Consistent marginals for a spin-½ chain with XXX, XZ and ZX terms

Each site n ∈ ℤ has a spin ½, with Pauli matrices Xₙ, Yₙ, Zₙ, and

H = Σₙ [−XₙXₙ₊₁Xₙ₊₂ + XₙZₙ₊₁ + ZₙXₙ₊₁].

Bound the ground-state energy per site, e, by requiring a cluster's density matrix to look translation invariant.

Gaps and percentages come from the printed, rounded numbers, unless stated otherwise.

On sites 1…4, sharing each term equally among its copies gives

K = −(1/2) (X₁X₂X₃ + X₂X₃X₄) + (1/3) (X₁Z₂ + X₂Z₃ + X₃Z₄ + Z₁X₂ + Z₂X₃ + Z₃X₄),

whose translates add up to H. The lowest of the 16 levels of K is −1.7177. So e ≥ −1.7177 (bounds are verified and rounded outwards). Averaged over translations, the true state has the same reduced density matrix (marginal) on sites 1, 2, 3 and on 2, 3, 4, and minimizing ⟨K⟩ under that condition raises the bound to −1.6250. To see what matters, each row below requires one more operator to have the same mean on all its copies in the cluster. Each was picked for its gain and simplicity, from up to 13 tried at that step.

operator | copies' means in the previous optimal density matrix | e ≥ | part of the full gain so far | lost if only this row is dropped (from unrounded values)
ZₙZₙ₊₁ | −0.06, 0.29, −0.06 | −1.6773 | 44% | 0.6%
XₙZₙ₊₁ | −0.78, −0.39, −0.84 | −1.6499 | 73% | 26%
ZₙXₙ₊₁ | −0.76, −0.45, −0.67 | −1.6332 | 91% | 26%
XₙXₙ₊₁ | 0.478, 0.438, 0.478 | −1.6253 | 99.7% | 9%

The multipliers of these conditions add terms that cancel between translates. Rounded, they give the certificate

K′ = −0.5 X₁X₂X₃ − 0.5 X₂X₃X₄ + 0.36 X₁Z₂ + 0.5 X₂Z₃ + 0.14 X₃Z₄ + 0.14 Z₁X₂ + 0.5 Z₂X₃ + 0.36 Z₃X₄ + 0.02 Z₁Z₂ − 0.04 Z₂Z₃ + 0.02 Z₃Z₄ + 0.14 X₁X₂ − 0.28 X₂X₃ + 0.14 X₃X₄.

The lowest of the 16 levels of K′ is −1.62732. So e ≥ −1.6274. The last row's −1.6253 uses the multipliers before rounding, and the full −1.6250 uses all the conditions, in separate certificates.

Matrix-product states of bond dimension χ give e ≤ −1.5557 (χ = 2) and −1.5588 (χ = 4 to 32). The best product state found has −1.5174, so the correlation energy is about 0.0414. The table's three lower bounds impose no condition, equal means for the terms of H, and equal marginals. The gap from the third to −1.5588 is given relative to the correlation energy.

cluster | states | no condition | terms of H | marginals | gap | time
1, 2, 3 | 8 | −1.733 | −1.733 | −1.733 | 421% | 0.02 s
1…4 | 16 | −1.7177 | −1.657 | −1.6250 | 160% | 0.02 s
1…5 | 32 | −1.614 | −1.588 | −1.570 | 27% | 0.03 s
1…6 | 64 | −1.612 | −1.576 | −1.5680 | 22% | 0.2 s
1…7 | 128 | −1.594 | −1.5687 | −1.5602 | 3.4% | 3 s

Hence −1.5602 ≤ e ≤ −1.5588. The lower bound comes from the marginals on sites 1…7, by a separate certificate that is not printed. On sites 1…7, operators outside H close 86% of the gap left at −1.5687.

uncertified mean | optimum on 4 spins | on 7 | trial state
XₙXₙ₊₁Xₙ₊₂ | 0.478 | 0.593 | 0.601
XₙZₙ₊₁ | −0.574 | −0.483 | −0.479
ZₙXₙ₊₁ | −0.574 | −0.483 | −0.479
ZₙZₙ₊₁ | 0.009 | 0.088 | 0.094
XₙXₙ₊₁ | 0.445 | 0.688 | 0.702

The optimum has entropy under 0.01 bits on sites 1…4 but 0.64 on 1, 2, 3, a drop that no translation-invariant state can have. On 1…7 the drop is 0.053 bits.

With coefficient g on O = ZₙXₙ₊₁, equal marginals within sites 1…6 and freshly optimized trial states with χ ≤ 16 give:

g | e ≥ | e ≤ | product state | gap | ⟨O⟩ at the optimum | in the trial state
0.25 | −1.24152 | −1.24080 | −1.23190 | 8.1% | −0.361 | −0.358
0.5 | −1.3384 | −1.3364 | −1.3198 | 12% | −0.413 | −0.406
1 | −1.5680 | −1.5588 | −1.5174 | 22% | −0.502 | −0.479
1.5 | −1.837 | −1.811 | −1.734 | 34% | −0.567 | −0.528
2 | −2.131 | −2.084 | −1.961 | 38% | −0.606 | −0.560